Density-matrix conditions for a 12-site piece of the triangular lattice in the Hubbard model

The sites, with one orbital each, lie on a triangular grid:

   1
 2   3   4   5
       6   7   8
             9  10  11
                  12

The 19 nearest-neighbour bonds are 1–2–3–4–5, 6–7–…–12, 1–3, 3–6, 4–6, 4–7, 5–7, 5–8, 7–9, 8–10 and 10–12. The Hamiltonian is H = −Σ tᵢⱼhᵢⱼ + U Σ nᵢ↑nᵢ↓, where hᵢⱼ = Σσ (c†ᵢσ cⱼσ + h.c.) hops along a bond. The hopping tᵢⱼ is −2 on 3–6 and 9–10, and −1 on the other bonds, with U = 12.

We bound E₀, the lowest energy of this finite lattice model with 14 electrons and any spin, by minimizing ⟨H⟩ under conditions that every two-electron density matrix obeys. The dual solutions are verified in interval arithmetic.

Bounds are rounded outwards (lower ones down, upper ones up). Gaps, gains and their percentages come from the printed numbers.

The one-electron levels are −2.766, −2.329, −1.723, −1 (twice), −0.851, −0.819, 0.455, 1, 1.909, 3.147 and 3.976, so 14 free electrons close a shell below a gap of 1.274. The best determinant found, with Sᶻ = 1, gives E₀ ≤ 16.517 and a Lanczos vector of spin 0 over 627,264 determinants gives E₀ ≤ 13.580, a correlation energy of 2.937.

Averaged over spin rotations and the eight permutations of the sites that preserve H, the one- and two-electron density matrices have 1528 distinct entries, which fix ⟨H⟩ and are tied by ⟨Σnᵢ⟩ = 14 and ⟨c†c(Σnᵢ − 14)⟩ = 0. Condition D asks for ⟨A†A⟩ ≥ 0 for every combination A of products cc, which gives blocks of 78 singlet and 66 triplet pairs. Alone, it lets all 91 electron pairs take the ground state of two electrons with the one-body terms divided by 13. That energy is at least −0.3950 for a singlet and −0.3920 for a triplet, so E₀ ≥ 91×(−0.3950) = −35.9450. This puts 9.45 electrons in one orbital.

Q does the same for c†c†, and G for c†c less a constant, with 144 charge and 144 spin operators. T1 and T2 ask for ⟨A†A + AA†⟩ ≥ 0 with A made of ccc or of c†cc, in which three-electron terms cancel. Here their terms lie on at most two sites or on one of the 31 connected triples. Symmetry splits the blocks further.

conditions | largest block | seconds | E₀ ≥ | gap/correlation energy
DQ | 33 | 2.5 | 7.077 | 221%
DG | 54 | 5.4 | 7.793 | 197%
DQG | 54 | 4.9 | 11.701 | 64%
DQG + T1 | 74 | 8.0 | 12.317 | 43%
DQG + T2 terms within a bond | 57 | 6.6 | 12.022 | 53%
DQG + T2 terms on any two sites | 150 | 8.5 | 12.495 | 37%
DQG + T1 + T2 | 228 | 18 | 12.917 | 23%

The optima found violate the missing conditions by these lowest eigenvalues, for A with a unit vector of coefficients over distinct products of spin orbitals.

optimum | Q (singlet, triplet) | G (charge, spin) | T1 (spin ½, 3/2) | T2 (spin ½, 3/2)
D | −5.9, −5.9 | −38, −57 | −5.3, −3.2 | −38, −39
DQ | imposed | −0.61, −0.79 | −0.14, −0.068 | −0.75, −0.75
DG | −0.27, −0.048 | imposed | −0.19, −0.026 | −0.22, −0.12
DQG | imposed | imposed | −0.063, −0.016 | −0.099, −0.055
DQG + T1 | imposed | imposed | imposed | −0.057, −0.051

A most violated T2 operator at the DQG optimum has 1%, 73% and 26% of its weight on one, two and three sites. Of the 1.216 that T1 and T2 gain together, T1 alone brings 51% and T2 within bonds 26%. Taking one block out of DQG lowers its unrounded bound by 3.778 for Q's singlets, 0.861 for G's spin block, 0.462 for D's singlets, 0.081 for G's charge block and 0.028 for Q's triplets, and by under 0.001 for D's triplets. Some of the uncertified optimal moments compare with the symmetry-averaged trial state's as follows.

moment | DQ | DQG | all five | trial state
⟨n₁⟩ | 1.155 | 1.117 | 1.092 | 1.063
⟨n₃⟩ | 1.158 | 1.198 | 1.216 | 1.226
⟨n₄⟩ | 1.192 | 1.207 | 1.235 | 1.286
⟨n₅⟩ | 1.142 | 1.148 | 1.138 | 1.143
⟨n₆⟩ | 1.155 | 1.184 | 1.192 | 1.194
⟨n₁↑n₁↓⟩ | 0.160 | 0.127 | 0.106 | 0.078
⟨n₃↑n₃↓⟩ | 0.165 | 0.218 | 0.248 | 0.262
⟨n₄↑n₄↓⟩ | 0.195 | 0.219 | 0.251 | 0.305
⟨n₅↑n₅↓⟩ | 0.146 | 0.158 | 0.152 | 0.160
⟨n₆↑n₆↓⟩ | 0.162 | 0.203 | 0.219 | 0.225
⟨h₁₂⟩ | −1.340 | −0.802 | −0.710 | −0.733
⟨h₁₃⟩ | −0.726 | −0.597 | −0.541 | −0.425
⟨h₃₄⟩ | −0.562 | −0.578 | −0.639 | −0.710
⟨h₃₆⟩ | −1.103 | −0.905 | −0.945 | −1.011
⟨h₄₅⟩ | −0.691 | −0.588 | −0.538 | −0.441
⟨S₁·S₂⟩ | −1.211 | −0.460 | −0.487 | −0.633
⟨S₁·S₃⟩ | −0.302 | −0.129 | −0.102 | −0.041
⟨S₃·S₄⟩ | −0.163 | −0.089 | −0.093 | −0.073
⟨S₃·S₆⟩ | −0.747 | −0.255 | −0.266 | −0.302
natural occupation 6 | 1.825 | 1.518 | 1.447 | 1.430
natural occupation 7 | 1.825 | 1.518 | 1.447 | 1.430
natural occupation 8 | 0.461 | 0.874 | 0.877 | 0.634
natural occupation 9 | 0.175 | 0.553 | 0.603 | 0.597

As the electron number N varies, the first three rungs give these lower bounds.

N | best determinant | trial spin | E₀ ≤ | DQ | DG | DQG | last gap/correlation energy
10 | −7.497 | 1 | −8.920 | −14.224 | −11.240 | −10.905 | 139%
11 | −5.450 | 1/2 | −6.966 | −13.541 | −9.589 | −9.281 | 153%
12 | −3.295 | 0 | −4.826 | −10.739 | −5.916 | −5.727 | 59%
13 | 6.613 | 1/2 | 4.313 | −2.976 | 0.340 | 2.032 | 99%
14 | 16.517 | 0 | 13.580 | 7.077 | 7.793 | 11.701 | 64%
15 | 26.991 | 1/2 | 23.808 | 18.275 | 16.353 | 22.307 | 47%
16 | 38.208 | 0 | 34.793 | 30.191 | 26.013 | 33.637 | 34%